Temple and Lehmann bounds for the Cornell potential for bottomonium in the d wave

In the continuum in three dimensions, H = −0.2∇² + V(r), in GeV and GeV⁻¹, for two quarks of mass 5, with V(r) = −0.6/r + 0.15r. Bound the lowest level E with ℓ = 2, using N-term polynomials in r times r³ e^(−1.25r) or in r² times r³ e^(−0.25r²) as reduced radial functions. Errors are relative to the kinetic energy.

Bounds are rounded outwards (lower ones down, upper ones up), and Temple's parameter ρ is rounded down. Errors and the gap come from the printed numbers.

Temple's bound, E ≥ ⟨H⟩ − σ²/(ρ − ⟨H⟩) with σ² = ⟨H²⟩ − ⟨H⟩², follows from (H − E)(H − ρ) ≥ 0. It needs a ρ above ⟨H⟩ and no higher than the rest of this sector's spectrum. Interval arithmetic shows V + 1.2/r² ≥ 1.17143 + 0.0287328/sinh²(0.2r) − 1.22808 sech²(0.2r). That Pöschl–Teller potential, a constant plus 0.2[α²s(s − 1)/sinh²(αr) − α²b(b + 1) sech²(αr)] with α = 0.2, s = 2.46 and b = 11.9, adds 0.2[−α²(b − s − 2n)²] to that constant for n nodes. It therefore has its second level at 1.17143 + 0.2[−(0.2·7.44)²] ≈ 0.7286, so take ρ = 0.72. For reference, node counting gives 0.47073027 < E < 0.47073028, with a kinetic energy near 0.325. The tables give the N-term Ritz upper bound, that state's variance and Temple bound, and Lehmann's lower bound. Brackets give errors from the middle of the node count's interval.

For u = r³ e^(−1.25r), Hu/u = 0.9/r − 0.3125 + 0.15r. ⟨1/r⟩ = 5/12 ≈ 0.416667 and ⟨r⟩ = 2.8, so ⟨H⟩ ≈ 0.482500. The square is 0.81/r² − 0.5625/r + 0.36765625 − 0.09375r + 0.0225r², so ⟨H²⟩ ≈ 0.168750 − 0.234375 + 0.367656 − 0.262500 + 0.201600 ≈ 0.241131 and σ² ≈ 0.008325. Temple subtracts 0.008325/0.2375 ≈ 0.03505.
With u normalized and ru added, the matrices of 1, H and H² are S ≈ [[1, 2.8], [2.8, 8.96]], H ≈ [[0.4825, 1.369], [1.369, 4.7584]] and G ≈ [[0.241131, 0.682697], [0.682697, 2.66924]]. From the unrounded entries, Ritz's equation is λ² − 1.26357λ + 0.376578 ≈ 0. Lehmann's bound, the best Temple bound in the span, is the root below ρ of det(G − ρH − λ(H − ρS)), here λ² − 1.95701λ + 0.686424 ≈ 0.
N | Ritz | its σ² | its Temple bound | Lehmann
1 | 0.483 (3.8%) | 0.00833 | 0.447 (7.3%) | 0.447 (7.3%)
2 | 0.482 (3.5%) | 0.00979 | 0.440 (9.5%) | 0.457 (4.2%)
3 | 0.4728 (0.64%) | 0.00146 | 0.4668 (1.2%) | 0.4694 (0.41%)
4 | 0.47095 (0.068%) | 0.000512 | 0.4688 (0.59%) | 0.46983 (0.28%)
6 | 0.470764 (0.010%) | 0.0000470 | 0.47057 (0.049%) | 0.470643 (0.027%)
8 | 0.4707333 (0.00093%) | 0.0000112 | 0.470688 (0.013%) | 0.470709 (0.0065%)
At N = 8 (80 ms), the Ritz state's innermost 1% of probability carries 69% of σ², and its outermost 1% carries 12%. The node count's ρ = 0.737 would take Lehmann's bound to 0.470719 (0.0035%).

For u = r³ e^(−0.25r²), Hu/u = −0.6/r + 0.7 + 0.15r − 0.05r². ⟨1/r⟩ = 8√2/(15√π) ≈ 0.42553843, ⟨r⟩ = 3.2√2/√π ≈ 2.5532306 and ⟨r²⟩ = 7, so ⟨H⟩ ≈ 0.4776615. The square is 0.36/r² − 0.84/r + 0.31 + 0.27r − 0.0475r² − 0.015r³ + 0.0025r⁴, so ⟨H²⟩ ≈ 0.0720000 − 0.3574523 + 0.3100000 + 0.6893723 − 0.3325000 − 0.3063877 + 0.1575000 ≈ 0.2325323 and σ² ≈ 0.004372. Temple subtracts 0.004372/0.2423 ≈ 0.01804.
Adding r²u gives S ≈ [[1, 7], [7, 63]], H ≈ [[0.477662, 3.28194], [3.28194, 33.4333]] and G ≈ [[0.232532, 1.55171], [1.55171, 19.0083]]. From the unrounded entries, Ritz's equation is λ² − 1.25563λ + 0.371333 ≈ 0. Lehmann's is λ² − 1.48157λ + 0.469761 ≈ 0.
N | Ritz | its σ² | its Temple bound | Lehmann
1 | 0.4777 (2.1%) | 0.00437 | 0.459 (3.6%) | 0.459 (3.6%)
2 | 0.4768 (1.9%) | 0.00417 | 0.459 (3.6%) | 0.459 (3.6%)
3 | 0.47143 (0.22%) | 0.00115 | 0.4668 (1.2%) | 0.4676 (0.96%)
4 | 0.47136 (0.19%) | 0.00105 | 0.4671 (1.1%) | 0.4676 (0.96%)
6 | 0.47090 (0.052%) | 0.000466 | 0.4690 (0.53%) | 0.4692 (0.47%)
8 | 0.470799 (0.021%) | 0.000262 | 0.46974 (0.30%) | 0.46986 (0.27%)
At N = 8 (0.1 s), the Ritz state's innermost 1% of probability carries 68% of σ², and its outermost 1% carries 4%.

With ρ = 0.72, the tables give at best 0.470709 ≤ E ≤ 0.4707333, a gap of 0.0075%.